A stack of two layers of electrons

Fermions with the Coulomb interaction fill parallel planes, each with density 1/(πr_s²) and a neutralizing background in that plane, with no tunnelling. In Hartree units, we bound the ground-state energy per particle, ε, for d = 0.8, 3 and 4.

Layer | Height z | Charge | r_s | Flavours | Principal masses
1 | 0 | −1 | 1.5 | 1 | 2, 18
2 | d | −1 | 2 | 6 | 5, 10

Bounds on ε are rounded outwards (lower ones down, upper ones up). Gaps and the trial's gain come from the printed numbers.

A layer with ν flavours has kinetic energy at least t = 1/(ν m r_s²), and its Fermi sea has the exchange energy −8/(3π√ν r_s), with m the masses' geometric mean and exchange reduced by the ellipse. From above, each layer is independently a sea, a polarized sea or a crystal (a polarized determinant of Gaussians on a triangular lattice). Let x be its share of the particles.

Layer | Share x | t | Exchange | Best state | Kinetic | Potential
1 | 16/25 | 0.0741 | −0.526 | crystal | 0.1555 | −0.6111
2 | 9/25 | 0.00589 | −0.172 | crystal | 0.0649 | −0.4871
So Σxt = 0.0495 and ε ≤ −0.443.

From below (Onsager, Lieb–Narnhofer), smear each charge of layer i, and its background, over a ball of radius Rᵢ, and let zᵢⱼ be the layers' distances. By Newton's theorem that can only lower repulsion. The smeared energy is positive, once the self-energies 3x/(5R) are added. A sheet's potential is −2πn|z|, so unsmearing the backgrounds costs xᵢ⟨|zᵢⱼ + h − h′| − zᵢⱼ⟩/r_s,j² for each ordered pair of layers, h and h′ being heights in their balls. Within a layer that's 18xR/(35r_s²). For hollow shells 3/5 and 18/35 become 1/2 and 2/3.

d = 0.8 | 1 | 2
R | 1.38 | 1.44
R/r_s | 0.92 | 0.72
self-energy | 0.2783 | 0.1500
own background | 0.2019 | 0.0667
The overlap 1–2 (1.38 + 1.44 > 0.8) costs 0.0584. So ε ≥ 0.0495 − 0.4283 − 0.2686 − 0.0584, which certifies −0.706.

d = 3 | 1 | 2
R | 1.61 | 2.13
R/r_s | 1.1 | 1.1
self-energy | 0.2385 | 0.1014
own background | 0.2355 | 0.0986
The overlap 1–2 (1.61 + 2.13 > 3) costs 0.0002. So ε ≥ 0.0495 − 0.3399 − 0.3341 − 0.0002, which certifies −0.625.

d = 4 | 1 | 2
R | 1.62 | 2.16
R/r_s | 1.1 | 1.1
self-energy | 0.2370 | 0.1000
own background | 0.2370 | 0.1000
No two layers' balls overlap. So ε ≥ 0.0495 − 0.3370 − 0.3370, which certifies −0.625.

ε ≥ | d = 0.8 | d = 3 | d = 4
equal shells | −0.740 (R = 1.12) | −0.658 (R = 1.42) | −0.658 (R = 1.42)
unequal shells | −0.740 | −0.651 | −0.651
unequal balls | −0.706 | −0.625 | −0.625
best gap/0.493, the trial's gain over Σxt | 53% | 37% | 37%